A one-dimensional cluster A₄B with contact forces

The real line holds four bosons A of mass 9 and one particle B of mass 2. H = Σpᵢ²/2mᵢ + Σgᵢⱼδ(xᵢ − xⱼ) over ten pairs (ħ = 1), where g(AA) = 0 and g(AB) = −1. Is A₄B stable, and where is the bottom E of its spectrum?

Decimal bounds, including those on the margin of stability, are rounded outwards (lower ones down, upper ones up). Percentages come from the printed bounds.

A pair of reduced mass μ has the cusp exp(−κ|x|), with κ = −μg: κ(AA) = 0 × 9/2 = 0 and κ(AB) = 1 × 18/11 = 18/11. So AB is bound at −½ × 18/11 × 1 = −9/11.

Hall–Post: the internal kinetic energy is the sum of the pairs' relative ones with weights (mᵢ + mⱼ)/38, and each weight divides that pair's energy. That gives E ≥ −4 × (9/11)/(11/38) = −1368/121 ≥ −11.3058.

Barta: E is at least the least Hψ/ψ of any positive ψ. The product ψ of the ten cusps cancels every δ, and decays in each gap at the rate a = Σκ of the pairs spanning it. With vᵢ = −∂ᵢ ln ψ/mᵢ, the three orderings up to reflection have
ordering | a | v | Hψ/ψ = −Σ½mv² | probability
AAAAB | 18/11, 36/11, 54/11, 72/11 | −2/11, −2/11, −2/11, −2/11, 36/11 | −18/121 − 18/121 − 18/121 − 18/121 − 1296/121 = −1368/121 | 1/8
AAABA | 18/11, 36/11, 54/11, 18/11 | −2/11, −2/11, −2/11, 18/11, 2/11 | −18/121 − 18/121 − 18/121 − 324/121 − 18/121 = −36/11 | 1/2
AABAA | 18/11, 36/11, 36/11, 18/11 | −2/11, −2/11, 0, 2/11, 2/11 | −18/121 − 18/121 − 18/121 − 18/121 = −72/121 | 3/8
The least value, in AAAAB, proves E ≥ −1368/121 ≥ −11.3058. The probabilities go as 1/Πa, halved for AABAA with no separate mirror image, and averaging gives E ≤ −36/11 ≤ −3.2727.

The v need not be a gradient. Squaring ∂ᵢ + mᵢvᵢ proves E ≥ −max Σ½mv² whenever the separation speeds of two neighbours, before and after their exchange, add up to at least −2g: 0 for AA and 2 for AB. The optimum rounds to this, with v reversed and negated in mirror images.
ordering | v | Σ½mv²
AAAAB | −0.12, −0.12, −0.12, −0.12, 2.25 | 5.3217
AAABA | −0.34, −0.34, −0.34, 1.12, 0.75 | 5.34625
AABAA | −0.54, −0.54, 0, 0.54, 0.54 | 5.2488
In AAAAB, for instance, AA has 2 × 0 = 0 and AB has 2.37 − 0.37 = 2 with AAABA. Hence E ≥ −5.34625.

For an upper bound, let the rate in a gap depend freely on the two groups that it separates: a = 3.7 for A–A₃B, 5 for B–A₄, 5.9 for A₂–A₂B and 6.3 for AB–A₃.
ordering | probability | v | Σ½mv² | contacts Σga
AAAAB | 0.3254 | −37/90, −11/45, −2/45, 13/90, 2.5 | 7.382 | −5
AAABA | 0.4398 | −37/90, −11/45, −2/45, 1.3, 37/90 | 3.489 | −6.3 − 3.7 = −10
AABAA | 0.2348 | −37/90, −11/45, 0, 11/45, 37/90 | 2.059 | −5.9 − 5.9 = −11.8
The unrounded entries give E ≤ −4.3753, and sums of 3, 8 and 24 such functions, with identical particles told apart and then symmetrized, give −4.5003, −4.5473 and −4.5727 (14 s).

Against E ≤ −4.5727, relative gaps are 147% for Hall–Post, 147% for Barta and 16% for the unrounded v, whose bound is −5.3183 (10 ms). Uncertified, the optimum's multipliers (and the trial state) give probability 0.337 (0.417) to AAABA, 0.508 (0.368) to AAAAB and 0.155 (0.215) to AABAA, while ⟨δ⟩ is 1.33 (1.76) for AA and 2.66 (2.29) for AB.

The same bound on the fragments gives thresholds of at least −3.6020 for A + A₃B, at least −2.0780 for A₂ + A₂B, −9/11 for AB + A₃ and 0 for B + A₄. So A₄B is stable, by at least 0.9707, or about 21% of |E|.